A screened interlayer exciton

For layers 3 apart with screening length r₀ = 10, the attraction is modelled as v = ∫₀^∞ e^(−t) dt/√(r² + 9 + 100t²). In excitonic units the relative motion in the continuum plane has H = −½∇² + V, with V = −v. Enclose E, the third level with angular momentum m = 0.

Bounds are rounded outwards (lower ones down, upper ones up), and coefficients so as to lower each tangent and raise the parabola. Gaps and percentages come from the printed numbers.

Near 0, v ≈ 0.1565, and far out v ≈ 1/r − 104.5/r³. Since V ≥ −1/r, the Coulomb level with two nodes, n = 5/2, gives E ≥ −1²/(2·2.5²) = −2/25. V is convex in 1/r, so it lies above its tangent at r = 12, −0.01881 − 0.5492/r. Hence E ≥ −0.01881 − 0.5492²/(2·2.5²) ≥ −0.04294. V is concave in r², so it lies below the parabola −0.04454 + 0.00001519r² that touches at r = 30. Its frequency is ω = √0.00003038, so E ≤ −0.04454 + 5ω ≤ −0.01698.

Some values, each from the unrounded v:
r | r·v | V | tangent | parabola
0.7 | 0.108 | −0.154 | −0.803 | −0.0445
2 | 0.285 | −0.142 | −0.293 | −0.0445
6 | 0.593 | −0.0989 | −0.110 | −0.0440
10 | 0.732 | −0.0732 | −0.0737 | −0.0430
20 | 0.873 | −0.0437 | −0.0463 | −0.0385
40 | 0.952 | −0.0238 | −0.0325 | −0.0202
60 | 0.976 | −0.0163 | −0.0280 | 0.0101
100 | 0.990 | −0.00990 | −0.0243 | 0.107

Temple's E ≥ ⟨H⟩ − variance/(ρ − ⟨H⟩) needs a floor ρ under all but three levels of m = 0. The tangent at r = 18, with n = 7/2, gives −0.00958 − 0.6833²/(2·3.5²) ≥ −0.02864, which is below E. Counting nodes in a staircase below V gives ρ = −0.01893.

Lehmann's and Ritz's bounds from (1 + αr)exp(−αr), with a geometric sequence of α chosen afresh in each row. The moments (uncertified) are Ritz's, and the variance is that of the mixture with the highest Temple bound. Gaps are relative to the binding at the best upper bound.
functions | first α | ratio | ⟨r⟩ | ⟨v⟩ | variance | lower | upper | gap/binding | seconds, given the α
3 | 0.12 | 1.3 | 32.7 | 0.0334 | 2.5e-5 | −0.0297 | −0.0262 | 0.12 | 0.07
4 | 0.2 | 1.2 | 22.5 | 0.0476 | 1.0e-5 | −0.0290 | −0.0279 | 0.039 | 0.03
5 | 0.2 | 1.2 | 23.9 | 0.0446 | 8.1e-7 | −0.028173 | −0.028113 | 0.0021 | 0.03
7 | 0.2 | 1.2 | 24.3 | 0.0440 | 2.4e-8 | −0.02813472 | −0.02813380 | 3.3e-5 | 0.04
10 | 0.2 | 1.2 | 24.4 | 0.0440 | 7.5e-10 | −0.028134159 | −0.028134127 | 1.1e-6 | 0.05
14 | 0.08 | 1.2 | 24.4 | 0.0440 | 3.2e-12 | −0.02813413217 | −0.02813413182 | 1.2e-8 | 0.07

So −0.02813413217 ≤ E ≤ −0.02813413182. Half of the variance comes from r < 17 with three functions, and from r < 1.9 with 14. Relative to the binding energy, the earlier lower bounds fall short of the best upper one by 184% (Coulomb) and 53% (tangent).

Some low levels:
m, level | tangent | parabola | lower | upper
0, 1 | −0.1168 | −0.0882 | −0.097115 | −0.097114
1, 1 | −0.0684 | −0.0535 | −0.061401 | −0.061400
0, 2 | −0.0684 | −0.0347 | −0.047226 | −0.047225
2, 1 | −0.04294 | −0.0347 | −0.040264 | −0.040263
1, 2 | −0.04294 | −0.0238 | −0.034411 | −0.034410
0, 3 | −0.04294 | −0.01698 | −0.028135 | −0.028134
So 2p lies at least 0.0141 below 2s, with which 1/r makes it degenerate. The first two s levels' upper bounds give binding energies in the ratio 2.1, against 9 for 1/r.